A local average in the lattice gas with at most two particles to a bond on the star (3.12.12) lattice

The infinite star (3.12.12) lattice has sites A to F in each cell (x,y). The bonds are A–B, A–C, A–F(0,−1), B–C, B–E(−1,0), C–D, D–E, D–F, E–F and their translates, where a bare letter means cell 0. Each site holds n = 0 to 2 particles, and cᵢⱼ is 1 if nᵢ + nⱼ > 2 and otherwise 0. The Boltzmann weight has a factor (1 − cᵢⱼ) for each bond. Bound ⟨nᵢ⟩ on site D, averaged over the lattice's symmetries, in any periodic Gibbs state.

Bounds are rounded outwards (lower ones down, upper ones up), and the gaps between them come from the printed numbers.

Averaging over lattice symmetries keeps a state Gibbs. In a Gibbs state any finite set of free sites has Boltzmann probabilities given its boundary (the Dobrushin–Lanford–Ruelle equations), but the boundary's distribution is unknown. So any quantity's average lies between its least and greatest conditional mean, and terms that average to zero by symmetry may be added to it first. The tables give these conditional means, with one boundary state for each distinct row of means, and in each ⟨X⟩ is the wanted average. Boundary states that break an exclusion, or leave the free sites no allowed state, cannot occur and are left out.

Let site 0 = A be free, with the boundary 1 = B, 2 = C, 3 = F(0,−1). Take X = n₀, Y = n₀², V = (n₁² + n₂² + n₃²)/3 and W = (n₁ + n₂ + n₃)/3. By symmetry ⟨Y⟩ = ⟨V⟩ and ⟨X⟩ = ⟨W⟩.
boundary | odds 0:1:2 | X | Y | V | W | X − (3/4)(Y − V) + (3/4)(X − W) | X − (3/13)(Y − V)
000 | 1:1:1 | 1 | 5/3 | 0 | 0 | 1/2 | 8/13
001 | 1:1:0 | 1/2 | 1/2 | 1/3 | 1/3 | 1/2 | 0.462
002 | 1:0:0 | 0 | 0 | 4/3 | 2/3 | 1/2 | 0.308
011 | 1:1:0 | 1/2 | 1/2 | 2/3 | 2/3 | 1/2 | 0.538
012 | 1:0:0 | 0 | 0 | 5/3 | 1 | 1/2 | 0.385
022 | 1:0:0 | 0 | 0 | 8/3 | 4/3 | 1.000 | 8/13
111 | 1:1:0 | 1/2 | 1/2 | 1 | 1 | 1/2 | 8/13
112 | 1:0:0 | 0 | 0 | 2 | 4/3 | 1/2 | 0.462
X − (3/4)(Y − V) + (3/4)(X − W) is least at 000, 001 and five other rows, so ⟨X⟩ ≥ 1/2. X − (3/13)(Y − V) is greatest at 000, 022 and 111, so ⟨X⟩ ≤ 8/13.

Let sites 0 = F(0,−1) and 1 = A be free, with the boundary 2 = D(0,−1), 3 = E(0,−1), 4 = B, 5 = C. Take X = (n₀ + n₁)/2, Y = (n₀² + n₁²)/2, V = (n₂² + n₃² + n₄² + n₅²)/4 and W = (n₂ + n₃ + n₄ + n₅)/4. By symmetry ⟨Y⟩ = ⟨V⟩ and ⟨X⟩ = ⟨W⟩.
boundary | odds 00:01:02:10:11:20 | X | Y | V | W | X − (1/2)(Y − V) + (1/2)(X − W) | X − (1/4)(Y − V) + (1/6)(X − W)
0000 | 1:1:1:1:1:1 | 2/3 | 1 | 0 | 0 | 1/2 | 0.528
0001 | 1:1:0:1:1:1 | 3/5 | 4/5 | 1/4 | 1/4 | 1/2 | 0.521
0002 | 1:0:0:1:0:1 | 1/2 | 5/6 | 1 | 1/2 | 0.583 | 13/24
0011 | 1:1:0:1:1:1 | 3/5 | 4/5 | 1/2 | 1/2 | 1/2 | 13/24
0101 | 1:1:0:1:1:0 | 1/2 | 1/2 | 1/2 | 1/2 | 1/2 | 0.500
0102 | 1:0:0:1:0:0 | 1/4 | 1/4 | 5/4 | 3/4 | 1/2 | 0.417
0111 | 1:1:0:1:1:0 | 1/2 | 1/2 | 3/4 | 3/4 | 1/2 | 0.521
0202 | 1:0:0:0:0:0 | 0 | 0 | 2 | 1 | 1/2 | 0.333
0211 | 1:1:0:0:0:0 | 1/4 | 1/4 | 3/2 | 1 | 1/2 | 0.438
1111 | 1:1:0:1:1:0 | 1/2 | 1/2 | 1 | 1 | 1/2 | 13/24
X − (1/2)(Y − V) + (1/2)(X − W) is least at 0000, 0001 and seven other rows, so ⟨X⟩ ≥ 1/2. X − (1/4)(Y − V) + (1/6)(X − W) is greatest at 0002, 0011 and 1111, so ⟨X⟩ ≤ 13/24.

Let sites 0 = A, 1 = B and 2 = C be free, with the boundary 3 = F(0,−1), 4 = E(−1,0), 5 = D. Take X = (n₀ + n₁ + n₂)/3, Y = (n₀² + n₁² + n₂²)/3, V = (n₃² + n₄² + n₅²)/3 and W = (n₃ + n₄ + n₅)/3. By symmetry ⟨Y⟩ = ⟨V⟩ and ⟨X⟩ = ⟨W⟩.
boundary | odds 000:001:002:010:011:020:100:101:110:111:200 | X | Y | V | W | X − (1/4)(Y − V) + (1/4)(X − W) | X − (7/50)(Y − V) + (4/33)(X − W)
000 | 1:1:1:1:1:1:1:1:1:1:1 | 6/11 | 8/11 | 0 | 0 | 1/2 | 0.510
001 | 1:1:0:1:1:1:1:1:1:1:1 | 8/15 | 2/3 | 1/3 | 1/3 | 1/2 | 0.5109
002 | 1:0:0:1:0:1:1:0:1:0:1 | 4/9 | 2/3 | 4/3 | 2/3 | 0.556 | 0.5108
011 | 1:1:0:1:1:0:1:1:1:1:1 | 14/27 | 16/27 | 2/3 | 2/3 | 1/2 | 0.51093
012 | 1:0:0:1:0:0:1:0:1:0:1 | 2/5 | 8/15 | 5/3 | 1 | 0.533 | 0.486
022 | 1:0:0:0:0:0:1:0:0:0:1 | 1/3 | 5/9 | 8/3 | 4/3 | 0.611 | 0.508
111 | 1:1:0:1:1:0:1:1:1:1:0 | 1/2 | 1/2 | 1 | 1 | 1/2 | 0.509
112 | 1:0:0:1:0:0:1:0:1:0:0 | 1/3 | 1/3 | 2 | 4/3 | 1/2 | 0.445
122 | 1:0:0:0:0:0:1:0:0:0:0 | 1/6 | 1/6 | 3 | 5/3 | 1/2 | 0.382
222 | 1:0:0:0:0:0:0:0:0:0:0 | 0 | 0 | 4 | 2 | 1/2 | 0.318
X − (1/4)(Y − V) + (1/4)(X − W) is least at 000, 001 and five other rows, so ⟨X⟩ ≥ 1/2. X − (7/50)(Y − V) + (4/33)(X − W) is greatest at 011, so ⟨X⟩ ≤ 0.5110.

Using every such identity gives a linear program for the boundary states' probabilities. Each row below adds one set of free sites, which replaces any that it contains. Gaps are relative to |⟨nᵢ⟩|, which is 0.507 at the last row's midpoint.
region added | unknowns | ⟨nᵢ⟩ ≥ | ⟨nᵢ⟩ ≤ | gap | time
each single site | 12 | 0.500 | 0.546 | 9.1% | <0.01 s
A, B | 18 | 0.500 | 0.514 | 2.8% | <0.01 s
F(0,−1), A | 31 | 0.500 | 0.512 | 2.4% | <0.01 s
A, B, C | 23 | 0.500 | 0.511 | 2.2% | <0.01 s
E(−1,0), A, B | 64 | 0.5053 | 0.5107 | 1.1% | 0.03 s
A, B, C, D | 30 | 0.5058 | 0.5107 | 0.97% | 0.01 s
D(−1,0), E(−1,0), A, B, C | 81 | 0.50612 | 0.50699 | 0.17% | 0.05 s
D(−1,0), E(−1,0), F(−1,0), A, B, C | 27 | 0.50613 | 0.50695 | 0.16% | 0.01 s
D(0,−1), E(0,−1), F(0,−1), A(1,−1), B(1,−1), A, B | 162 | 0.50627 | 0.50690 | 0.12% | 0.4 s
E(0,−1), F(0,−1), A(1,−1), B(1,−1), C(1,−1), A, B, C | 297 | 0.506565 | 0.506645 | 0.016% | 2 s

In row 8, the range is [0.4642, 0.6667] from one region and its own symmetries alone, [0.5057, 0.5074] with identities between single sites and [0.5061, 0.5070] with those between pairs. With an added weight w^(nᵢ) for each site, row 8 gives [0.4615, 0.4622] at w = 4/5, [0.4796, 0.4803] at w = 7/8, [0.5322, 0.5332] at w = 8/7 and [0.5494, 0.5506] at w = 5/4.